The saturation field of the Kondo lattice model on the Lieb lattice

Spin-½ electrons move on an infinite two-dimensional lattice with sites A, B and C in each cell. Each site i also has a localized spin ½, labelled i′. Each cell's bonds, with the far end's cell offset in brackets, are A–B, A–C, B–A(1,0), C–A(0,1). Coordination numbers are 4 for A, and 2 for B and C.

  H = −Σ_bonds t T_ij + Σ_sites J_K S_i·S_i′,

with T_ij = Σ_σ (c†_iσ c_jσ + h.c.) and S_i the spin at i. Here t = 1 and J_K = −4. There is n = 1 electron per site. A field adds −ω times the total Sᶻ. What is the least ω = ω_c at which the state with all spins up is a ground state?

Bounds are rounded outwards (lower ones down, upper ones up), and Lanczos's values of Δ up; a tiny safety margin can shift even round values. Percentages come from the printed bounds.

A lower bound on ω_c. The polarized state cannot hop, and is an eigenstate of H with energy −1 per site. If one flipped spin changes H by Δ, a dilute gas of them wins for ω < −Δ. Apply 4 S⁻_A + S⁻_A′ − 2 S⁻_B − S⁻_B′ − 2 S⁻_C − S⁻_C′, summed over the cells R with phase exp(ik·R) at k = (0, 0). Lanczos's recursion from this state has the diagonal elements 22/27, ≈3.0660, ≈1.1233, ≈2.7235, ≈1.3144 and squared couplings 9668/729, ≈7.8501, ≈5.7150, ≈12.083. Numbers marked ≈ are rounded from exact fractions, which the later steps use. Two vectors give Δ ≤ −1.8712, and further ones −2.7232, −2.9730 and −3.2250.
A larger basis has every configuration, up to translation, that H reaches in a few steps from a flip within one site. With 134 of them, the lowest Δ is about −3.360 at k = (0, 0), −3.185 at (0, π/2), −2.864 at (0, π), −3.196 at (π/3, π/3), −2.727 at (2π/3, 2π/3), −2.641 at (π, π/2) and −2.182 at (π, π). At k = (0, 0) the proved bounds are:
steps | configurations | ω_c is at least
1 | 14 | 1.9999
2 | 30 | 2.7521
3 | 54 | 3.0085
4 | 94 | 3.2491
6 | 194 | 3.4396
9 | 402 | 3.5486
12 | 710 | 3.5929
The flip can also fall apart. A hole at k = (0, 0) changes H by at most −1.8284, and a distant down electron at k = (0, 0) by at most −1.8284, so ω_c ≥ 3.6568, which is better.

An upper bound. Spread the terms of one cell of H − ωSᶻ over equivalent places in a cluster operator h. The whole is then a positive sum of symmetric copies of h, so if all spins up is lowest in each, it is an exact ground state. The table has the least ω for which this was proved, with each type of term's total shared equally and with the shares optimized. The equivalent sites are B ~ C. Sites are named by position, so B10 is site B of cell (1,0).
row | sites | bonds | equal weights | optimized | excess over 3.6568 | seconds
(a) | A00 B00 | 1 | 4.001 | 4.001 | 9.4% | <0.1
(b) | A00 B00 C00 | 2 | 3.924 | 3.924 | 7.3% | 0.2
(c) | A00 B00 A10 | 2 | 3.876 | 3.876 | 6.0% | 0.1
(d) | B01 C10 A11 B11 | 3 | 3.876 | 3.876 | 6.0% | 0.5
(e) | A00 B00 C00 A01 | 3 | 4.306 | 3.842 | 5.1% | 1

Row (a), with sites numbered from 1 as listed, has bonds 12. At ω = 4.01, take
  h = −4 T_12 − 4 S_1·S_1′ − 8 S_2·S_2′ − 4.01 Sᶻ_1 − 4.01 Sᶻ_1′ − 8.02 Sᶻ_2 − 8.02 Sᶻ_2′.
All spins up has −15.03. With Sᶻ lower by ½, 1, 3/2, … the lowest levels exceed that by about 0.23, 0.01, 4.62, 3.50, 11.05, 12.18, 18.52, 24.06. So ω_c ≤ 4.01. The table's 4.001 has a separate certificate, not shown, with less rounded coefficients.

Row (b) has bonds 12 13. At ω = 3.93, take
  h = −4(T_12 + T_13)/2 − 4 S_1·S_1′ − 8(S_2·S_2′ + S_3·S_3′)/2 − 3.93 Sᶻ_1 − 3.93 Sᶻ_1′ − 7.86(Sᶻ_2 + Sᶻ_3)/2 − 7.86(Sᶻ_2′ + Sᶻ_3′)/2.
All spins up has −14.79. The levels exceed that by about 0.14, 0.006, 2.66, 3.70, 6.43, 7.63, 10.36, 11.56, 14.45, 15.73, 19.79, 23.58. So ω_c ≤ 3.93. The table's 3.924 has a separate certificate.

Row (c) has bonds 12 23. At ω = 3.88, take
  h = −4(T_12 + T_23)/2 − 4(S_1·S_1′ + S_3·S_3′)/2 − 8 S_2·S_2′ − 3.88(Sᶻ_1 + Sᶻ_3)/2 − 3.88(Sᶻ_1′ + Sᶻ_3′)/2 − 7.76 Sᶻ_2 − 7.76 Sᶻ_2′.
All spins up has −14.64. The levels exceed that by about 0.09, 0.004, 1.25, 1.74, 2.98, 3.51, 4.83, 5.31, 11.89, 13.74, 19.19, 23.28. So ω_c ≤ 3.88. The table's 3.876 has a separate certificate.

Row (e) has bonds 12 13 34. At ω = 3.85, take
  h = −0.986 T_12 − 1.992 T_13 − 1.022 T_34 − 4 S_1·S_1′ − 1.483 S_2·S_2′ − 6.517 S_3·S_3′ − 2.53 Sᶻ_1 − 1.32 Sᶻ_4 − 3.846 Sᶻ_1′ − 0.004 Sᶻ_4′ − 2.058 Sᶻ_2 − 5.642 Sᶻ_3 − 1.441 Sᶻ_2′ − 6.259 Sᶻ_3′.
All spins up has −14.55. The levels exceed that by about 0.06, 0.004, 0.06, 0.01, 0.65, 1.23, 2.20, 2.69, 4.43, 5.81, 7.89, 9.12, 14.00, 15.72, 19.92, 23.10. So ω_c ≤ 3.85. The table's 3.842 has a separate certificate.

Row (e) is best, and equal weights reach only 3.876. Result: 3.6568 ≤ ω_c ≤ 3.842. So no larger complex can lie more than 0.1852 per flip below the best of the trial states. The upper bound comes from the separate certificate for row (e).